Gap of a frustration-free condensate with 5 modes

N bosons with annihilators a, b, c, d, e have the Hamiltonian H/N, where H = B₁†B₁ + B₂†B₂ + B₃†B₃ + B₄†B₄ + B₅†B₅ + B₆†B₆ + B₇†B₇ and
B₁ = 4ac − b²
B₂ = 2ad − bc
B₃ = 2ae − bd
B₄ = ae − c²
B₅ = bd − 2c²
B₆ = be − 2cd
B₇ = ce − d²
Bound the least nonzero level Δ as N → ∞.

All bounds are rounded outwards (lower ones down, upper ones up). The percentage width comes from the printed bounds.

H is a sum of positive terms hᵢⱼ, one for each pair of particles. On monomials in the creation operators it acts by differentiation, and is an integer matrix. It conserves n(b) + 2n(c) + 3n(d) + 4n(e). Two particles: H = [[16,−8], [−4,2]] on ac,b²; H = [[4,−2], [−2,1]] on ad,bc; H = [[5,−2,−2], [−2,2,−4], [−1,−2,10]] on ae,bd,c²; H = [[1,−2], [−2,4]] on be,cd; H = [[1,−2], [−1,2]] on ce,d²; and H = 0 on any other pair. So a pair term has norm 18.

Upper bounds. A condensate φ on which every B vanishes has zero energy. Move one boson to an eigenvector of the weighted sum of ∇B∇Bᵀ/|φ|². That state is an eigenstate of H/N up to an error of order 1/√N, so each nonzero eigenvalue x is at least Δ. A search for condensates with low x gave these examples. By amplitudes a:b:c:d:e,
1:0:0:0:0 has [[0,0,0,0,0], [0,0,0,0,0], [0,0,16,0,0], [0,0,0,4,0], [0,0,0,0,5]], x²(x − 4)(x − 5)(x − 16) = 0, so Δ ≤ 4.
0:0:0:0:1 has [[5,0,0,0,0], [0,1,0,0,0], [0,0,1,0,0], [0,0,0,0,0], [0,0,0,0,0]], x²(x − 1)²(x − 5) = 0, so Δ ≤ 1.
1:4:4:8:16 has [[1792,−448,−128,−96,80], [−448,464,−400,−72,48], [−128,−400,864,−200,−8], [−96,−72,−200,356,−104], [80,48,−8,−104,37]]/353, so Δ ≤ 1.307.
1:2:1:1:1 has [[25,−20,10,0,5], [−20,20,−20,0,0], [10,−20,45,−10,−5], [0,0,−10,20,−10], [5,0,−5,−10,10]]/8, x²(8x − 25)(16x² − 190x + 475) = 0, so Δ ≤ 25/8.

Lower bounds. H² sums products of pair terms that coincide (≥ 0), share one particle (T) or are disjoint (R ≥ 0). If T + tR ≥ κH for n particles and some fixed t, averaging over the n-subsets of N particles gives T + tR(n − 3)/(N − 3) ≥ κH(N − 2)/(n − 2). For large N the left side is at most H², so Δ ≥ κ/(n − 2). For n = 3, κ is the least generalized eigenvalue away from the zero mode. On the classes of connected states on which H acts:
a²c,ab²: H = [[32,−8], [−8,2]], T = [[512,−128], [−128,32]], κ = 16
a²d,abc,b³: H = [[8,−2,0], [−4,17,−24], [0,−4,6]], T = [[32,−40,48], [−80,100,−120], [16,−20,24]], κ(κ − 8) = 0, κ = 0
a²e,abd,ac²,b²c: H = [[10,−2,−2,0], [−4,6,−4,−4], [−2,−2,42,−8], [0,−2,−8,4]], T = [[50,−18,−74,24], [−36,24,−108,12], [−74,−54,1154,−216], [24,6,−216,42]], 16κ³ − 529κ² + 2421κ + 576 = 0, κ = −0.2266
abe,acd,b²d,bc²: H = [[6,−2,−4,−2], [−2,24,−8,−4], [−2,−4,6,−4], [−1,−2,−4,12]], T = [[14,−30,−4,10], [−30,292,−72,−88], [−2,−36,24,−8], [5,−44,−8,50]], 49κ³ − 868κ² + 3463κ − 3656 = 0, κ = 1.740
ace,ad²,b²e,bcd,c³: H = [[22,−2,−8,−2,−6], [−1,10,0,−2,0], [−4,0,4,−2,0], [−2,−4,−4,7,−12], [−1,0,0,−2,30]], T = [[206,−50,−56,−16,−222], [−25,64,16,−22,30], [−28,16,10,−4,48], [−16,−44,−8,52,−300], [−37,10,16,−50,600]], 170κ⁴ − 6259κ³ + 68158κ² − 234165κ + 52020 = 0, κ = 0.2383
ade,bce,bd²,c²d: H = [[9,−2,−4,−2], [−2,3,−2,−4], [−2,−1,6,−4], [−1,−2,−4,18]], T = [[44,−6,−28,−8], [−6,10,12,−52], [−14,6,24,−44], [−4,−26,−44,200]], 20κ³ − 347κ² + 1478κ − 1156 = 0, κ = 1.006
ae²,bde,c²e,cd²: H = [[10,−2,−2,0], [−4,3,−4,−4], [−2,−2,12,−2], [0,−2,−2,10]], T = [[50,−12,−14,12], [−24,12,0,−24], [−14,0,44,−30], [12,−12,−30,66]], 35κ³ − 506κ² + 2199κ − 2844 = 0, κ = 2.392
be²,cde,d³: H = [[2,−2,0], [−4,5,−6], [0,−1,6]], T = [[2,−4,12], [−8,16,−48], [4,−8,24]], κ(κ − 5) = 0, κ = 0
ce²,d²e: H = [[2,−2], [−2,2]], T = [[2,−2], [−2,2]], κ = 1
That proves nothing.
For n = 4, t = 1, κ is the least generalized eigenvalue away from the zero mode. On the worst classes of connected states on which H acts:
a³e,a²bd,a²c²,ab²c,b⁴: H = [[15,−2,−2,0,0], [−6,10,−4,−4,0], [−3,−2,74,−8,0], [0,−4,−16,20,−48], [0,0,0,−4,12]], T + R = [[150,−36,−148,24,0], [−108,80,−216,−68,192], [−222,−108,4356,−600,384], [72,−68,−1200,402,−672], [0,16,64,−56,120]], 26κ⁴ − 2183κ³ + 41780κ² − 233564κ + 84736 = 0, κ = 0.3894
a²be,a²cd,ab²d,abc²,b³c: H = [[11,−2,−4,−2,0], [−2,44,−8,−4,0], [−4,−8,10,−4,−6], [−2,−4,−4,44,−24], [0,0,−2,−8,9]], T + R = [[78,−60,−40,−64,72], [−60,1384,−264,−296,144], [−40,−264,120,−84,12], [−64,−296,−84,1468,−816], [24,48,4,−272,162]], 246κ⁴ − 18167κ³ + 403270κ² − 2504972κ + 1754712 = 0, κ = 0.7998
be³,cde²,d³e: H = [[3,−2,0], [−6,6,−6], [0,−2,6]], T + R = [[6,−8,12], [−24,34,−54], [12,−18,30]], κ² − 7κ + 2 = 0, κ = (7 − √41)/2
So Δ ≥ 0.149.

Lower bounds on Δ as n grows. Knabe's version uses only the n-particle gap ε and the pair term's norm, and the other columns are κ/(n − 2):
n | largest matrix | gap ε of H ≥ | Knabe (ε − 18)/(n − 2) | t = 0 | t = 1 | t = 100 | seconds
3 | 5 | 4 | none | fails (≈ −0.23) | fails (≈ −0.23) | fails (≈ −0.23) | 0.03
4 | 8 | 4.627 | none | 0.149 | 0.149 | 0.149 | 0.1
5 | 12 | 5 | none | 0.241 | 0.241 | 0.241 | 0.1
7 | 24 | 6 | none | 0.356 | 0.356 | 0.356 | 0.3
10 | 55 | 7.821 | none | 0.455 | 0.455 | 0.455 | 0.5
15 | 150 | 11.27 | none | 0.548 | 0.548 | 0.548 | 2

So 0.548 ≤ Δ ≤ 1, a width of 45% of the upper bound. A worst state (uncertified) at n = 15, t = 100 has mean composition ≈0:5:<1:5:90%, against 0:0:0:0:100% for the best condensate above.